Magnetization steps of spins 3/2 on a fan of 5 triangles

All 7 sites have spin s = 3/2. H = Σ J Sᵢ·Sⱼ over 11 bonds:
J = 1 on 1–2, 1–7, 2–3, 2–7, 3–4, 3–7, 4–5, 4–7, 5–6, 5–7, 6–7
Bound the lowest energy E(S) of each total spin. With M the total Sᶻ, which M are provably the ground state's in H − hM?

Bounds on E(S) are rounded outwards (lower ones down, upper ones up). Gaps, steps and percentages come from the printed numbers.

The polarized state has E(21/2) = 11×2.25 = 24.75. A magnon Σ uᵢS⁻ᵢ lowers this by ε if εuᵢ = Σⱼ J sⱼ(uᵢ − uⱼ). Here Σⱼ J sⱼ is 3 on {1,6}, 4.5 on {2,3,4,5} and 9 on {7}, which leads to ε(ε − 3)(ε − 9/2)(ε − 6)(ε − 21/2)(ε² − 9ε + 27/2) = 0. The largest ε is 10.5. With each spin split into 2s spins 1/2, magnons are bosons whose hard cores and SᶻSᶻ repulsion (J > 0) only raise the energy, so E(21/2 − k) ≥ 24.75 − 10.5k, and ε is the saturation field. A mode with this ε has u = 1 on {1…6} and −6 on {7}.

For S = 15/2, split H − 7.6M into solvable pieces, whose minima add up to a lower bound. S(A) sums the spins on the sites A, and a ⊗ b → c gives the sizes of two spins and of their sum. M′ is a piece's own M:
  S₁·S₂ − 3M′ is least at 3/2 ⊗ 3/2 → 2: −0.75 − 3×2 = −6.75; likewise S₅·S₆
  0.4 S₂·S₃ − 1.2M′ is least at 3/2 ⊗ 3/2 → 2: 0.4×(−0.75) − 1.2×2 = −2.7; likewise S₄·S₅
  S₃·S₄ − 3M′ is least at 3/2 ⊗ 3/2 → 2: −0.75 − 3×2 = −6.75
  0.2 S₇·S(1,2,6) − 0.8M′ is least at 3/2 ⊗ 9/2 → 3: 0.2×(−8.25) − 0.8×3 = −4.05; likewise S₇·S(1,5,6)
  0.2 S₇·S(1,2,5,6) − 1.1M′ is least at 3/2 ⊗ 6 → 9/2: 0.2×(−10.5) − 1.1×(9/2) = −7.05
  0.4 S₇·S(1,3,4,6) − 1.9M′ is least at 3/2 ⊗ 6 → 9/2: 0.4×(−10.5) − 1.9×(9/2) = −12.75
  0.3 S(2,3,7)² − 1.5M′ is least at spin 3/2: 0.3×3.75 − 1.5×(3/2) = −1.125; likewise S(4,5,7)²
Bonds in several pieces get their full J: 0.4 + 3×0.2 = 1 on 1–7; 0.6 + 0.4 = 1 on 2–3, 3–7; 0.6 + 2×0.2 = 1 on 2–7 (and bonds equivalent by symmetry). The pieces' fields total 3 + 1.9 + 1.1 + 2×0.8 = 7.6 on 1, 6; 3 + 1.5 + 1.2 + 1.1 + 0.8 = 7.6 on 2, 5; 3 + 1.9 + 1.5 + 1.2 = 7.6 on 3, 4; 1.9 + 2×1.5 + 1.1 + 2×0.8 = 7.6 on 7. Subtract the squares' s(s+1) terms, 6.75. The sum is −2×6.75 − 2×2.7 − 6.75 − 2×4.05 − 7.05 − 12.75 − 2×1.125 − 6.75 = −62.55, so at M = S, E(S) ≥ −62.55 + 7.6S.

A moment bound minimizes ⟨H⟩ requiring only ⟨O†O⟩ ≥ 0 for spin polynomials O of a given degree (at degree 3, scalars and vectors on connected sites), and that S² acts as S(S+1) in the moments used. From degree 2 it also uses two facts about a sector's lowest state: ⟨[H, Sᵢ·Sⱼ×Sₖ]⟩ = 0, and ⟨[O, [H, O]]⟩ ≥ 0 for O = Σ c Sᵢ·Sⱼ. At S = 15/2 the sizes are 12 (<0.1 s), 135 (<0.1 s) and 645 (0.7 s) moments. Certified bounds on E(S), with the pieces retuned for each S:
S | multiplets | magnons ≥ | pieces ≥ | degree 1 ≥ | degree 2 ≥ | degree 3 ≥ | trial ≤
19/2 | 6 | 14.250 | 13.083 | −0.751 | 14.249 | 14.249 | 14.250
17/2 | 21 | 3.750 | 2.923 | −7.232 | 4.749 | 4.749 | 4.751
15/2 | 56 | −6.750 | −5.492 | −11.563 | −3.751 | −3.751 | −3.749
13/2 | 119 | −17.250 | −11.063 | −15.150 | −7.947 | −7.849 | −7.848
11/2 | 210 | −27.750 | −15.750 | −18.045 | −11.361 | −11.214 | −11.201
9/2 | 315 | −38.250 | −18.545 | −20.279 | −14.067 | −13.898 | −13.871
7/2 | 400 | −48.750 | −21.150 | −21.869 | −16.116 | −15.941 | −15.908
5/2 | 426 | −59.250 | −22.750 | −22.814 | −17.529 | −17.359 | −17.320
3/2 | 364 | −69.750 | −23.250 | −23.097 | −18.284 | −18.133 | −18.109
1/2 | 210 | −80.250 | −23.250 | −22.670 | −18.272 | −18.194 | −18.166
At S = 1/2 the degree 3 minimization didn't converge, so that bound holds but may be needlessly low.

Relative to the spectrum's width, about 24.75 + 18.166 = 42.916, the worst gaps to the trial energies are 145% for magnons (at S = 1/2), 13% for pieces (at S = 5/2), 35% for degree 1 (at S = 19/2), 0.49% for degree 2 (at S = 5/2) and 0.091% for degree 3 (at S = 5/2).

M = S is lowest wherever its trial energy − hS is below the lower bound − hS′ of every other spin S′. That proves these steps below saturation:
  M = 1/2 between h = 0 and −18.133 + 18.166 = 0.033
  M = 3/2 between h = −18.109 + 18.194 = 0.085 and −17.359 + 18.109 = 0.75
  M = 5/2 between h = −17.32 + 18.133 = 0.813 and −15.941 + 17.32 = 1.379
  M = 7/2 between h = −15.908 + 17.359 = 1.451 and −13.898 + 15.908 = 2.01
  M = 9/2 between h = −13.871 + 15.941 = 2.07 and −11.214 + 13.871 = 2.657
  M = 11/2 between h = −11.201 + 13.898 = 2.697 and −7.849 + 11.201 = 3.352
  M = 13/2 between h = −7.848 + 11.214 = 3.366 and −3.751 + 7.848 = 4.097
  M = 15/2 between h = −3.749 + 7.849 = 4.1 and 4.749 + 3.749 = 8.498
  M = 17/2 between h = 4.751 + 3.751 = 8.502 and 14.25 − 4.751 = 9.499
  M = 19/2 between h = 14.25 − 4.749 = 9.501 and 24.75 − 14.25 = 10.5
The widest of these, at 5/7 of the full M, spans 42% of the saturation field.